Driven Jaynes–Cummings model: bounds on ⟨a†a⟩

A doublet (σz = ±1, σ₊ = σ₋† = |↑⟩⟨↓|) couples to an untruncated oscillator a. In units of a's quantum,
H = a†a + 0.5σz + 0.4(aσ₊ + a†σ₋) + 0.25(σ₊ + σ₋).
Enclose ⟨a†a⟩ in the lowest of the states that H connects to |0,↓⟩ (no quanta).

Bounds are rounded outwards (lower ones down, upper ones up), and pivots are rounded down. Widths come from the printed numbers.

aσ₊ annihilates |0,↓⟩, and σ₊ and a†σ₋ alternately generate |0,↓⟩, |0,↑⟩, |1,↓⟩, |1,↑⟩, |2,↓⟩, …. In this chain d(n) = ⟨n|H|n⟩ and β(n) = ⟨n−1|H|n⟩², counting sites from 0.
|j,↓⟩: d(2j) = j − 0.5, β(2j) = 0.16j.
|j,↑⟩: d(2j+1) = j + 0.5, β(2j+1) = 0.0625.
Thus d = −0.5, 0.5, 0.5, 1.5, 1.5, 2.5, 2.5, 3.5, … and β = 0, 0.0625, 0.16, 0.0625, 0.32, 0.0625, 0.48, 0.0625, ….

The lowest state is a trial state for H + εa†a, whose lowest level therefore obeys E(ε) ≤ E(0) + ε⟨a†a⟩. So E(0) is needed from above, and E(±ε) from below. The state ψ = (100, −27, 11, −1) has Σψ² = 10851 and Σdψ² = −5000 + 364.5 + 60.5 + 1.5 = −4573.5, and the links subtract 2(2700√0.0625 + 297√0.16 + 11√0.0625) ≥ 1593.1, so ⟨H⟩ ≤ (−4573.5 − 1593.1)/10851 ≤ −0.5682. Its own value of a†a, (121 + 1)/10851 ≈ 0.0112, is no bound.

For ε = 0.05, d(2j) = 1.05j − 0.5 and d(2j+1) = 1.05j + 0.5. For any weight q > 0, a link can lower the energy by at most qψ(n)² + (β/q)ψ(n−1)², by a completed square. So H ≥ diag R, with R(n) = d(n) − q(n) − β(n+1)/q(n+1) and q(0) = 0. The weights q(2j) = 0.8j and q(2j+1) = 1.25 give
R(2j) = 1.05j − 0.5 − 0.8j − 0.05 = 0.25j − 0.55,
R(2j+1) = 1.05j + 0.5 − 1.25 − 0.2 = 1.05j − 0.95.
Beyond site 3, R(n) ≥ R(4) = −0.05 ≥ x = −0.568, so there the pivots of H − x, eliminated inwards by p(n) = d(n) − x − β(n+1)/p(n+1), are at least q(n). From q(4) = 1.6, rounding down:
p(3): 2.118 − 0.32/1.6 → 1.918
p(2): 1.118 − 0.0625/1.918 → 1.0854
p(1): 1.068 − 0.16/1.0854 → 0.9205
p(0): 0.068 − 0.0625/0.9205 → 0.0001
All are positive, so E(0.05) ≥ −0.568.

For ε = −0.05, d(2j) = 0.95j − 0.5 and d(2j+1) = 0.95j + 0.5. The same q gives R(2j) = 0.15j − 0.55 and R(2j+1) = 0.95j − 0.95. Beyond site 3, R(n) ≥ R(4) = −0.25 ≥ x = −0.5691, and from q(4) = 1.6:
p(3): 2.0191 − 0.32/1.6 → 1.8191
p(2): 1.0191 − 0.0625/1.8191 → 0.9847
p(1): 1.0691 − 0.16/0.9847 → 0.9066
p(0): 0.0691 − 0.0625/0.9066 → 0.0001
So E(−0.05) ≥ −0.5691.

Hence ⟨a†a⟩ ≥ (−0.568 + 0.5682)/0.05 = 0.004 and ⟨a†a⟩ ≤ (−0.5682 + 0.5691)/0.05 = 0.018. With more digits in the energies, and ⟨a†a⟩ ≈ 0.0105 as the scale:
last site kept | ε | lower | upper | width/⟨a†a⟩
1 | ±0.1 | −0.13 | 0.13 | 25
1 | ±0.01 | −1.27 | 1.27 | 242
1 | ±0.001 | −12.7 | 12.7 | 2419
3 | ±0.1 | 0.0090 | 0.0122 | 0.30
3 | ±0.01 | 0.0070 | 0.0140 | 0.67
3 | ±0.001 | −0.023 | 0.044 | 6.4
6 | ±0.1 | 0.0094 | 0.0118 | 0.23
6 | ±0.01 | 0.01036 | 0.01060 | 0.023
6 | ±0.001 | 0.010466 | 0.010491 | 0.0024

The curvature −E″(0) ≈ 0.023 adds about 0.023|ε| to the width at small ε, while errors in the energies are divided by |ε|. From the row with last site 6 and ε = ±0.001, 0.010466 ≤ ⟨a†a⟩ ≤ 0.010491.